Energy bounds for the spin-1 Heisenberg chain with bonds from the substitution A → AB, B → BBA

An infinite chain has spins Sₙ of length 1 (ħ = 1). A bond of type A adds Sₙ·Sₙ₊₁ to H, and one of type B adds 0.5 Sₙ·Sₙ₊₁. The letters are those of the infinite word that A → AB, B → BBA generates. Bound the ground-state energy per site, e.

Bounds are rounded outwards (lower ones down, upper ones up). Gaps come from the printed bounds.

The word begins ABBBABBABBAABBBABBAABBBA. The letter counts transform by [[1, 1], [1, 2]], with leading eigenvalue (3 + √5)/2, so A and B have frequencies (3 − √5)/2 and (−1 + √5)/2. Counting longer words in the substituted ones gives theirs likewise. Share each term equally among the windows of three spins that hold it. H is the sum of the windows' operators, so e is at least the mean of their lowest levels.

bonds | frequency | operator | lowest level
AA | (5 − 2√5)/5 | 0.5 S₁·S₂ + 0.5 S₂·S₃ | −1.5
AB | (5 − √5)/10 | 0.5 S₁·S₂ + 0.25 S₂·S₃ | −(2 + √7)/4 ≈ −1.16144
BA | (5 − √5)/10 | 0.25 S₁·S₂ + 0.5 S₂·S₃ | −(2 + √7)/4 ≈ −1.16144
BB | (−5 + 3√5)/5 | 0.25 S₁·S₂ + 0.25 S₂·S₃ | −0.75

So e ≥ −1.0567.

On four spins equal shares give −1.0839. Shares may depend on the word, if they still add up along the chain. These optimized and rounded ones do better:

bonds | frequency | operator | lowest level
AAB | (5 − 2√5)/5 | 0.3 S₁·S₂ + 0.5 S₂·S₃ + 0.2 S₃·S₄ | −1.5
ABA | (25 − 11√5)/10 | 0.2 S₁·S₂ + 0.1 S₂·S₃ + 0.2 S₃·S₄ | −0.8350
ABB | −2 + √5 | 0.2 S₁·S₂ + 0.2 S₂·S₃ + 0.1 S₃·S₄ | −0.7585
BAA | (5 − 2√5)/5 | 0.2 S₁·S₂ + 0.5 S₂·S₃ + 0.3 S₃·S₄ | −1.5
BAB | (−5 + 3√5)/10 | 0.2 S₁·S₂ + 0.6 S₂·S₃ + 0.2 S₃·S₄ | −1.5170
BBA | −2 + √5 | 0.1 S₁·S₂ + 0.2 S₂·S₃ + 0.2 S₃·S₄ | −0.7585
BBB | (5 − 2√5)/5 | 0.1 S₁·S₂ + 0.3 S₂·S₃ + 0.1 S₃·S₄ | −0.7585

So e ≥ −1.0478.

On five spins equal shares give −1.0246. These optimized and rounded ones do better:

bonds | frequency | operator | lowest level
AABA | (25 − 11√5)/10 | 0.2 S₁·S₂ + 0.3 S₂·S₃ + 0.1 S₃·S₄ + 0.15 S₄·S₅ | −1.1110
AABB | (−15 + 7√5)/10 | 0.2 S₁·S₂ + 0.3 S₂·S₃ + 0.2 S₃·S₄ + 0.1 S₄·S₅ | −1.1531
ABAB | (25 − 11√5)/10 | 0.05 S₁·S₂ + 0.1 S₂·S₃ + 0.3 S₃·S₄ + 0.15 S₄·S₅ | −0.8778
ABBA | (−15 + 7√5)/5 | 0.05 S₁·S₂ + 0.05 S₂·S₃ + 0.05 S₃·S₄ + 0.05 S₄·S₅ | −0.2915
ABBB | (5 − 2√5)/5 | 0.05 S₁·S₂ + 0.1 S₂·S₃ + 0.15 S₃·S₄ + 0.05 S₄·S₅ | −0.5066
BAAB | (5 − 2√5)/5 | 0.15 S₁·S₂ + 0.45 S₂·S₃ + 0.45 S₃·S₄ + 0.15 S₄·S₅ | −1.7290
BABB | (−5 + 3√5)/10 | 0.15 S₁·S₂ + 0.5 S₂·S₃ + 0.2 S₃·S₄ + 0.1 S₄·S₅ | −1.4017
BBAA | (5 − 2√5)/5 | 0.1 S₁·S₂ + 0.2 S₂·S₃ + 0.3 S₃·S₄ + 0.2 S₄·S₅ | −1.1531
BBAB | (−15 + 7√5)/5 | 0.1 S₁·S₂ + 0.2 S₂·S₃ + 0.4 S₃·S₄ + 0.15 S₄·S₅ | −1.2367
BBBA | (5 − 2√5)/5 | 0.05 S₁·S₂ + 0.15 S₂·S₃ + 0.1 S₃·S₄ + 0.05 S₄·S₅ | −0.5066

So e ≥ −1.0056.

From above, cut the chain into blocks in symmetrized ground states, so that cut bonds average to zero. For example, open blocks have ground energies −2.000 for A, −1.000 for B, −3.792 for AAB, −4.175 for ABA, −3.229 for ABB, −3.000 for BAB and −2.323 for BBB. Optimized cuts give e ≤ −0.748 for blocks of up to 2 spins, −0.876 for 4, −0.903 for 6, −0.923 for 8 and −0.932 for 10. With up to six, the main blocks are ABBAA (24% of the spins), BAABA (16%) and BAABB (14%). After 7 substitutions A and B become blocks of 610 and 987 spins that tile the chain with the frequencies of A and B. On them, matrix-product states of bond dimension 16 have energies of at most −597.46 and −966.07, so the mean energy over the mean length gives e ≤ −0.978.

In the optimized lower bounds below, each window may pass to the next any operator on their common spins, which can beat the shares printed above. A gap is the distance to −0.978, as a fraction of |e| ≈ 0.978.

spins | words | equal shares | gap | optimized | gap | time
3 | 4 | −1.0567 | 8.0% | −1.0567 | 8.0% | 0.2 s
4 | 7 | −1.0839 | 11% | −1.047 | 7.1% | 0.6 s
5 | 10 | −1.0246 | 4.8% | −1.004 | 2.7% | 2 s
6 | 14 | −1.034 | 5.7% | −1.002 | 2.5% | 9 s

Hence −1.002 ≤ e ≤ −0.978. The lower bound comes from the optimized windows of six spins in this table, by a separate certificate that is not printed.